Local energies for the quantum dimer model on a graph of twelve sites and 21 bonds

The bonds ⟨ij⟩ are 1–2, 1–3, 1–4, 2–3, 2–5, 3–6, 4–5, 4–6, 4–7, 5–6, 5–8, 6–9, 7–8, 7–9, 7–10, 8–9, 8–11, 9–12, 10–11, 10–12, 11–12. The states are the coverings of all sites by disjoint bonds. Each way of re-pairing two dimers has amplitude −t, and adds v to the energy of the covering that allows it. Enclose the lowest eigenvalue E₀ for
  (a) t = 1; v = −4
  (b) t = 1; v = 3
  (c) t = 2; v = −3

Bounds are rounded outwards (lower ones down, upper ones up). Percentages come from the rounded numbers as printed.

(a) No off-diagonal element is positive, so by Perron–Frobenius some ground state is nonnegative and has every symmetry. Up to the site permutations (1 11 3 10 2 12)(4 8 6 7 5 9) and (1 2)(4 5)(7 8)(10 11), the amplitudes (with their weights) are ψ₁ on [1–2 3–6 4–5 7–8 9–12 10–11] (3), ψ₂ on [1–2 3–6 4–5 7–9 8–11 10–12] (6), ψ₃ on [1–2 3–6 4–5 7–10 8–11 9–12] (6), ψ₄ on [1–2 3–6 4–7 5–8 9–12 10–11] (3), ψ₅ on [1–4 2–5 3–6 7–10 8–11 9–12] (1). The weight w counts the configurations that share an amplitude. H is symmetric for the squared norm Σ wψ², and ⟨H⟩ = Σ wψ(Hψ)/Σ wψ². On the amplitudes, H acts as
  (Hψ)₁ = −12ψ₁ − 2ψ₃ − ψ₄
  (Hψ)₂ = −8ψ₂ − 2ψ₃
  (Hψ)₃ = −ψ₁ − 2ψ₂ − 16ψ₃ − ψ₅
  (Hψ)₄ = −ψ₁ − 4ψ₄
  (Hψ)₅ = −6ψ₃ − 24ψ₅
The row sums are −15, −10, −20, −5, −30, so E₀ ≥ −30 (Gershgorin).

For any positive ψ, the lowest level is a weighted average of the entry-by-entry ratios Hψ/ψ, as the overlap of ψ with that nonnegative ground state shows. So the least ratio is a lower bound (Barta), while ⟨H⟩ is an upper bound. ψ = (1, 1, 1, 1, 6) gives Hψ = (−15, −10, −25, −5, −150), with ratios −15, −10, −25, −5, −25. The least gives E₀ ≥ −25, and ⟨H⟩ = (−45 − 60 − 150 − 15 − 900)/(3 + 6 + 6 + 3 + 36) = −65/3 ≤ −21.6666.

ψ = (1, 1, 2, 1, 14) gives Hψ = (−17, −12, −49, −5, −348), with ratios of about −17, −12, −24.5, −5, −24.86. The least gives E₀ ≥ −174/7 ≥ −24.8572, and ⟨H⟩ = (−51 − 72 − 588 − 15 − 4872)/(3 + 6 + 24 + 3 + 196) = −2799/116 ≤ −24.1293.

ψ = (2, 2, 11, 1, 90) gives Hψ = (−47, −38, −272, −6, −2226), with ratios of about −23.5, −19, −24.73, −6, −24.73. The least gives E₀ ≥ −371/15 ≥ −24.7334, and ⟨H⟩ = (−282 − 456 − 17952 − 18 − 200340)/(12 + 24 + 726 + 3 + 8100) ≤ −24.7093.

Hence −24.7334 ≤ E₀ ≤ −24.7093, a gap of 3.4% of the trial energy's depth below the best unsymmetrized configuration (at −24). Numerically (uncertified) E₀ ≈ −24.7208, so the lower bound has 52% of the slack.

(b) Now
  (Hψ)₁ = 9ψ₁ − 2ψ₃ − ψ₄
  (Hψ)₂ = 6ψ₂ − 2ψ₃
  (Hψ)₃ = −ψ₁ − 2ψ₂ + 12ψ₃ − ψ₅
  (Hψ)₄ = −ψ₁ + 3ψ₄
  (Hψ)₅ = −6ψ₃ + 18ψ₅
The row sums are 6, 4, 8, 2, 12, so E₀ ≥ 2.

ψ = (1, 1, 1, 4, 1) gives Hψ = (3, 4, 8, 11, 12), with ratios 3, 4, 8, 2.75, 12. The least gives E₀ ≥ 11/4 = 2.75, and ⟨H⟩ = (9 + 24 + 48 + 132 + 12)/(3 + 6 + 6 + 48 + 1) = 225/64 ≤ 3.5157.

ψ = (3, 1, 1, 16, 1) gives Hψ = (9, 4, 6, 45, 12), with ratios of about 3, 4, 6, 2.81, 12. The least gives E₀ ≥ 45/16 = 2.8125, and ⟨H⟩ = (81 + 24 + 36 + 2160 + 12)/(27 + 6 + 6 + 768 + 1) = 2313/808 ≤ 2.8627.

ψ = (13, 2, 2, 76, 1) gives Hψ = (37, 8, 6, 215, 6), with ratios of about 2.85, 4, 3, 2.83, 6. The least gives E₀ ≥ 215/76 ≥ 2.8289, and ⟨H⟩ = (1443 + 96 + 72 + 49020 + 6)/(507 + 24 + 24 + 17328 + 1) ≤ 2.8315.

Hence 2.8289 ≤ E₀ ≤ 2.8315, a gap of 1.5% of the trial energy's depth below the best unsymmetrized configuration (at 3). Numerically E₀ ≈ 2.83060, so the lower bound has 65% of the slack.

(c) Now
  (Hψ)₁ = −9ψ₁ − 4ψ₃ − 2ψ₄
  (Hψ)₂ = −6ψ₂ − 4ψ₃
  (Hψ)₃ = −2ψ₁ − 4ψ₂ − 12ψ₃ − 2ψ₅
  (Hψ)₄ = −2ψ₁ − 3ψ₄
  (Hψ)₅ = −12ψ₃ − 18ψ₅
The row sums are −15, −10, −20, −5, −30, so E₀ ≥ −30.

ψ = (1, 1, 2, 1, 6) gives Hψ = (−19, −14, −42, −5, −132), with ratios −19, −14, −21, −5, −22. The least gives E₀ ≥ −22, and ⟨H⟩ = (−57 − 84 − 504 − 15 − 792)/(3 + 6 + 24 + 3 + 36) = −121/6 ≤ −20.1666.

ψ = (2, 2, 5, 1, 17) gives Hψ = (−40, −32, −106, −7, −366), with ratios of about −20, −16, −21.2, −7, −21.53. The least gives E₀ ≥ −366/17 ≥ −21.5295, and ⟨H⟩ = (−240 − 384 − 3180 − 21 − 6222)/(12 + 24 + 150 + 3 + 289) ≤ −21.0188.

ψ = (8, 7, 24, 1, 89) gives Hψ = (−170, −138, −510, −19, −1890), with ratios of about −21.25, −19.71, −21.25, −19, −21.24. The least gives E₀ ≥ −85/4 = −21.25, and ⟨H⟩ = (−4080 − 5796 − 73440 − 57 − 168210)/(192 + 294 + 3456 + 3 + 7921) ≤ −21.2020.

Hence −21.25 ≤ E₀ ≤ −21.2020, a gap of 1.5% of the trial energy's depth below the best unsymmetrized configuration (at −18). Numerically E₀ ≈ −21.2059, so the lower bound has 92% of the slack.